First hole band in a continuum model of alternately twisted trilayer WSe₂ at 2°, with a 5 meV bias

Take a moiré period of 9.5 nm and a mass of 0.43 mₑ, rounded so that a wave p = (h, j), in reciprocal vectors 60° apart, costs 52|p|² = 52(h² + hj + j²) meV. Summing over g = (1, 0), (−1, 1), (0, −1), and with illustrative couplings, one valley's holes see −22 Σ cos(g·r + 128°) + 2.5 in layer 1, −44 Σ cos(g·r − 128°) in layer 2 and −22 Σ cos(g·r + 128°) − 2.5 in layer 3. Tunnelling out of layer 2 multiplies by −9 Σ exp(iq·r), over q = (−1/3, −1/3), (2/3, −1/3), (−1/3, 2/3). Bloch vector k has p = k + G + K in layers 1 and 3 and k + G − K in layer 2, with K = (1/3, 1/3). G is any reciprocal vector. With bands E₁(k) ≤ E₂(k) ≤ …, bound the first one's width W and the gap Δ = min E₂ − max E₁, and test whether the band is topological.

Bounds not marked as approximate are rounded outwards (lower ones down, upper ones up), scaled squared distances up and margins down. Percentages and bounds on W and Δ come from the printed numbers.

The potential is at least −130.8 and the tunnelling at most 38.2 in norm, so H ≥ 52|p|² − 169. Using that on the waves beyond a cutoff, in the Schur complement, gives a lower matrix to set against Ritz's. At Γ and ±K, combine each wave with its turns by 120°, which takes (1, 0) to (−1, 1), and by 240°, weighted by 1, ωᵐ and ω²ᵐ, with ω = exp(2πi/3). H conserves this rotation index m, and the waves with |p|² ≤ 1/3 give these small matrices:

k | m | layer: diagonal entry | size of coupling | lowest level ≤ | with more waves
Γ | 0 | 1: 52/3 + 2.5 − 22 cos 128° ≈ 33.378; 2: 52/3 − 44 cos 128° ≈ 44.422; 3: 52/3 − 2.5 − 22 cos 128° ≈ 28.378 | 18, 18 | 11.110 | [1.158, 1.159]
Γ | 1 | 1: 52/3 + 2.5 − 22 cos 248° ≈ 28.075; 2: 52/3 − 44 cos 248° ≈ 33.816; 3: 52/3 − 2.5 − 22 cos 248° ≈ 23.075 | 9, 9 | 15.892 | [−2.713, −2.712]
Γ | 2 | 1: 52/3 + 2.5 − 22 cos 8° ≈ −1.9526; 2: 52/3 − 44 cos 8° ≈ −26.2385; 3: 52/3 − 2.5 − 22 cos 8° ≈ −6.9526 | 9, 9 | −32.138 | [−56.523, −56.522]
K | 0 | 1: 52/3 + 2.5 − 22 cos 128° ≈ 33.378; 2: 0; 3: 52/3 − 2.5 − 22 cos 128° ≈ 28.378 | 9√3, 9√3 | −11.506 | [−57.118, −57.117]
K | 1 | 1: 52/3 + 2.5 − 22 cos 8° ≈ −1.9526; 3: 52/3 − 2.5 − 22 cos 8° ≈ −6.9526 | 0 | −6.952 | [−17.468, −17.467]
K | 2 | 1: 52/3 + 2.5 − 22 cos 248° ≈ 28.075; 3: 52/3 − 2.5 − 22 cos 248° ≈ 23.075 | 0 | 23.075 | [2.463, 2.464]
−K | 0 | 1: 2.5; 2: 52/3 − 44 cos 128° ≈ 44.422; 3: −2.5 | 9√3, 9√3 | −9.638 | [−22.649, −22.648]
−K | 1 | 2: 52/3 − 44 cos 8° ≈ −26.238 | – | −26.238 | [−56.400, −56.399]
−K | 2 | 2: 52/3 − 44 cos 248° ≈ 33.81602 | – | 33.817 | [3.132, 3.133]

In the whole zone |k| ≤ 1/√3, and one lower matrix serves for all levels below −15 if the omitted waves lie higher:

waves | omitted waves at least | upper − lower for E₁ and E₂ at the corners
36 | 52(√(13/3) − 1/√3)² − 169 ≈ −51 | no bound
63 | 52(√(19/3) − 1/√3)² − 169 ≈ 27 | up to about 5.8
108 | 52(√(31/3) − 1/√3)² − 169 ≈ 193 | up to about 0.052
162 | 52(√(49/3) − 1/√3)² − 169 ≈ 455 | up to about 0.00037

The rotations and a mirror with complex conjugation leave 1/6 of the zone, a triangle with corners Γ = (0, 0), K′ = (2/3, −1/3) and K = (1/3, 1/3) (K′ is equivalent to −K). Cut it into cells, and let μ ≤ E₁ be the lower matrix's least eigenvalue. For any point c, μ − 52|k − c|² is concave in k, so its least value at the corners bounds the whole cell. With rounded entries, four triangles give E₁ ≥ −60.240:

corners | μ there | c | 52 × squared distance to c | least difference
Γ, (1/3, −1/6), (1/6, 1/6) | −56.523, −56.537, −56.779 | (0.17, 0.01) | 1.597, 1.510, 1.250 | −58.120
(1/6, 1/6), (1/3, −1/6), K | −56.779, −56.537, −57.118 | (0.33, 0.09) | 1.042, 3.382, 3.122 | −60.240
(1/3, −1/6), (1/2, 0), K | −56.537, −56.740, −57.118 | (0.33, 0.09) | 3.382, 1.129, 3.122 | −60.240
(1/3, −1/6), K′, (1/2, 0) | −56.537, −56.400, −56.740 | (0.49, −0.15) | 1.427, 1.687, 1.254 | −58.087

From above, freeze each cell's lowest state at its centre. Its energy is convex in k, so the corners prove E₁ ≤ −53.007:

corners | frozen state's energy there
Γ, (1/3, −1/6), (1/6, 1/6) | −55.034, −55.108, −55.255
(1/6, 1/6), (1/3, −1/6), K | −56.329, −53.033, −53.906
(1/3, −1/6), (1/2, 0), K | −53.007, −56.284, −53.931
(1/3, −1/6), K′, (1/2, 0) | −55.076, −54.877, −55.200

E₂ is bounded from below like E₁, after adding to the lower matrix a large multiple of the projector on the centre's lowest state, which has rank one. Conversely, E₁ ≤ −57.11739 at K, E₁ ≥ −56.39938 at −K and E₂ ≤ −22.64850 at −K, so Δ ≤ 33.75088 and W ≥ 0.71801. The slack is the distance to that, as a share of it. Now bisect the worst cell repeatedly, each half keeping its parent's bound if that is better. Here the corner values and distances aren't rounded.

triangles, at most | min E₁ ≥ | max E₁ ≤ | min E₂ ≥ | W ≤ | slack | time
4 | −60.084 | −53.007 | −22.897 | 7.077 | 886% | 1.5 s
16 | −57.724 | −55.616 | −22.649 | 2.108 | 194% | 4.3 s
64 | −57.121 | −56.321 | −22.649 | 0.800 | 11% | 9.2 s
256 | −57.11751 | −56.39914 | −22.64857 | 0.71837 | 0.050% | 29 s

So 0.71801 ≤ W ≤ 0.71837 and 33.75057 ≤ Δ ≤ 33.75088 meV. The band is isolated, with Δ/W ≥ 46, and has m = 2, 0 and 1 at Γ, K and −K. Up to sign, their sum is the Chern number modulo 3, so that is a multiple of 3, perhaps zero.

As the tunnelling varies from its 9 meV, these are the lowest state's m and the least margin by which it lies below the next:

tunnelling | Γ | K | −K
2 | 2, by 39 | 0, by 39 | 1, by 36
5 | 2, by 39 | 0, by 39 | 1, by 35
12 | 2, by 39 | 0, by 39 | 1, by 31
30 | 2, by 16 | 0, by 35 | 1, by 5.9